Delsarte–Yudin bounds for 43 axes on ℝP³ with the soft-core repulsion 1/(1 + (r/0.7)³)

N = 43 undirected axes in ℝ⁴ act as classical particles. Two at an angle θ have the distance r = sin θ. (As unit quaternions they are orientations of a rigid body, and θ is half the rotation angle.) The energy E sums 1/(1 + (r/0.7)³) over all 903 pairs, and E₀ is its minimum. Particles may coincide.

Bounds are rounded outwards (lower ones down, upper ones up). Gaps and the slack on the trial come from the printed bounds, and shares of the slack are rounded so that they add up.

Write 1/(1 + (r/0.7)³) as f(t), with t = cos²θ. The zonal polynomials of ℝP³ are P₁ = (4t − 1)/3, P₂ = (16t² − 12t + 1)/5, P₃ = (64t³ − 80t² + 24t − 1)/7, P₄ = (256t⁴ − 448t³ + 240t² − 40t + 1)/9, P₅ = (1024t⁵ − 2304t⁴ + 1792t³ − 560t² + 60t − 1)/11, … By the addition theorem, each structure factor S_k = 1 + (2/43) Σ_pairs P_k(t) is a sum of squares. For h = Σ c_k P_k,
E = 924.5 c₀ − 21.5 h(1) + Σ_pairs (f − h) + 21.5 Σ_(k≥1) c_k S_k,
so E₀ ≥ 924.5 c₀ − 21.5 h(1) if h ≤ f and c₁, c₂, … ≥ 0. Numerically f = 0.379 + 0.471 P₁ + 0.187 P₂ + 0.0203 P₃ − 0.0221 P₄ − 0.0185 P₅ − 0.00920 P₆ + … The negative P₄ term rules out h = f.

Linear programs find h, and interval arithmetic proves h ≤ f. The dual optimum (uncertified) gives a particle w partners at each contact point t, and its first negative S_k shows the least degree worth trying next.
degree | t (w) with w ≥ 0.01 | f(t) | lower bound | next S_k ≤ −0.002 (k ≤ 20) | seconds
1 | 0.232 (42) | 0.338 | 304.8 | S₂ = −6.8 | 0.07
2 | 0 (20.3), 0.449 (21.7) | 0.255, 0.456 | 324.30 | S₃ = −3.6 | 0.04
3 | 0 (17.9), 0.375 (22.9), 1 (1.2) | 0.255, 0.41, 1 | 325.138 | S₅ = −0.98 | 0.06
5 | 0.008 (18.9), 0.386 (22), 1 (1.1) | 0.258, 0.416, 1 | 325.222 | – | 0.06

The best of 300 descents puts the particles on 22 sites, to within r = 0.02: 21 sites holding 2 and 1 site holding 1. Between sites t runs from 0 to 0.565. Its S_k start 2.2×10⁻⁵, 0.021, 0.096, 5.3, 1.1, 0.71. Its verified energy gives 325.222 ≤ E₀ ≤ 325.605. Random positions average 342.32, so the correlation energy (the amount that the upper bound saves) is 16.72. Relative to the correlation energy, the gap is 124% at degree 1, 7.8% at 2, 2.8% at 3 and 2.3% at 5.

A short certificate is exactly
h = 0.375036 + 0.44711 P₁ + 0.15915 P₂ + 0.01429 P₃ + 0.00441 P₅,
with h ≤ f proved on 24 subintervals. It has h(1) = 0.999996 against f(1) = 1, so E₀ ≥ 325.220. Its slack on the trial is 0.385. From unrounded values, the S_k supply 52.9% of that, including S₂ (18.4%), S₃ (7.7%) and S₅ (26.7%). The table shares out the rest, assigning the trial's pairs to the nearest local minimum of f − h.
t | P₁, P₂, P₃, P₅ | f | h | pairs | share of slack
0.008 | −0.323, 0.181, −0.116, −0.05 | 0.257696 | 0.257693 | 444 | 11.3%
0.386 | 0.181, −0.25, 0.004, −0.054 | 0.416202 | 0.416201 | 438 | 35.8%
1 | 1, 1, 1, 1 | 1.000000 | 0.999996 | 21 | under 0.1%

The same h gives E₀ ≥ 0.187518N² − 0.499998N for every N.
N | lower | trial's sites × occupancy | upper
41 | 294.717 | 19×2 + 3×1 | 295.124
42 | 309.781 | 20×2 + 2×1 | 310.180
43 | 325.220 | 21×2 + 1×1 | 325.605
44 | 341.034 | 22×2 | 341.390
45 | 357.224 | 1×3 + 21×2 | 357.649

Must particles come close? If all pairs have r ≥ r₀, h ≤ f is only needed there, and degree 20 gives E ≥ 325.298 for r₀ = 0.05, E ≥ 325.499 for r₀ = 0.1 and E ≥ 326.137 for r₀ = 0.2. The last exceeds the upper bound, so every ground state has a pair with r < 0.2.